Levels of the one-dimensional well e^(−x²) − 0.5e^(−2x²), from integrals of the potential

On the whole line, H = −d²/dx² − g v(x), with v = e^(−x²) − 0.5e^(−2x²). Write its levels as −κ², with κ₁ > κ₂ > …. Bound κ₁ for g = 0.4, 1.5, 3.4, 6, 12 and 30, using only integrals of v and its derivatives. Relative errors are in brackets.

Bounds are rounded outwards (lower ones down, upper ones up). Percentages come from the printed numbers.

The Faddeev–Zakharov trace identities say that Σκ = I₁ + m₀, Σκ³ = I₃ − 3m₂, Σκ⁵ = I₅ + 5m₄ and Σκ⁷ = I₇ − 7m₆. The I are the Korteweg–de Vries integrals below, and mₙ = −∫₀^∞ kⁿ ln|t(k)| dk/π, where t is the transmission amplitude. Since |t| ≤ 1, the mₙ are moments of a positive measure, and dropping them gives bounds that alternate in direction.

Here v′ = 2x(e^(−x²) − 1)e^(−x²) and v″ = (4x² − 2)e^(−x²) + (2 − 8x²)e^(−2x²). Over the whole line, and enclosed in interval arithmetic,
∫v = √π − √2 √π/4 ≈ 1.145797
∫v² = (3 − 8√3 + 12√2)√π/24 ≈ 0.45154416
∫v³ = (−180 − 5√6 + 36√5 + 80√3)√π/240 ≈ 0.19803526
∫v⁴ = (1120 − 896√5 − 160√7 + 35√2 + 560√6)√π/2240 ≈ 0.09050166
∫v′² = (9 − 16√3 + 18√2)√π/36 ≈ 0.3319920
∫vv′² = (−1125 − 50√6 + 288√5 + 400√3)√π/1800 ≈ 0.08796631
∫v″² = (27 − 32√3 + 27√2)√π/18 ≈ 0.9608807

I₁ = (1/4)∫gv ≈ 0.2864492g
I₃ = (3/16)∫g²v² ≈ 0.08466453g²
I₅ = (5/32)∫(g³v³ − g²v′²/2) ≈ 0.03094301g³ − 0.02593687g²
I₇ = (35/256)∫(g⁴v⁴ − 2g³vv′² + g²v″²/5) ≈ 0.01237327g⁴ − 0.02405329g³ + 0.02627408g²

For g ≤ 3.4 there is exactly one level: I₁ > 0 requires one, a wall at x = 0 removes at most one, and a validated node count finds none on either side of it. So κ₁ lies above I₁ and I₅^(1/5) (if I₅ > 0), and below I₃^(1/3) and I₇^(1/7). Cauchy–Schwarz does better: m₂² ≤ m₀m₄ raises the lower bound, and m₄² ≤ m₂m₆ lowers the upper one. Errors are measured from the middle of the node count's interval.
- g = 0.4: the four integrals are about 0.114580, 0.0135463, −0.00216955 and 0.00298120. So κ₁ is above 0.114 (41%), and below 0.239 (23%) and 0.436 (125%). Cauchy–Schwarz leaves 0.142 (27%) to 0.226 (16%), and node counting gives 0.1941 < κ₁ < 0.1942.
- g = 1.5: the four integrals are about 0.429674, 0.190495, 0.0460747 and 0.0405765. So κ₁ is above 0.429 (23%) and 0.540 (3.5%), and below 0.576 (2.9%) and 0.633 (13%). Cauchy–Schwarz leaves 0.547 (2.3%) to 0.5684 (1.5%), and node counting gives 0.55982 < κ₁ < 0.55983.
- g = 3.4: the four integrals are about 0.973927, 0.978722, 0.916354 and 1.01182. So κ₁ is above 0.973 (1.6%) and 0.9826 (0.64%), and below 0.9929 (0.40%) and 1.002 (1.3%). Cauchy–Schwarz leaves 0.9862 (0.28%) to 0.98941 (0.048%), and node counting gives 0.988934 < κ₁ < 0.988935.

With any number of levels, κ₁³ ≤ I₃, κ₁⁷ ≤ I₇ and κ₁² ≥ I₅/I₃. If κ₁³ has to exceed I₃/2, then κ₁⁵ + (I₃ − κ₁³)^(5/3) ≥ I₅ is stronger.
- g = 6: the four integrals are about 1.71870, 3.04792, 5.74996 and 11.7861. So κ₁ is below 1.450 (2.1%) and 1.4226 (0.14%), and above 1.373 (3.3%) and 1.4150 (0.39%). As I₁ exceeds the best upper bound, there are at least two levels. Node counting gives 1.42056 < κ₁ < 1.42057, and numerically κ ≈ 1.421 and 0.4922, whose cubes make up 98% of I₃.
- g = 12: the four integrals are about 3.43739, 12.1917, 49.7346 and 218.792. So κ₁ is below 2.31 (7.5%) and 2.1592 (0.45%), and above 2.01 (6.5%) and 2.14882 (0.035%). As I₁ exceeds the best upper bound, there are at least two levels. Node counting gives 2.149567 < κ₁ < 2.149568, and numerically κ ≈ 2.1496 and 1.3106, whose cubes make up 99.9% of I₃.
- g = 30: the four integrals are about 8.59348, 76.1981, 812.118 and 9396.56. So κ₁ is below 4.24 (18%) and 3.695 (2.8%), and above 3.26 (9.3%). As I₁ exceeds twice the best upper bound, there are at least three levels. Node counting gives 3.5957 < κ₁ < 3.5958, and numerically κ ≈ 3.596, 2.857, 1.832 and 0.5182, whose cubes make up 99.9% of I₃.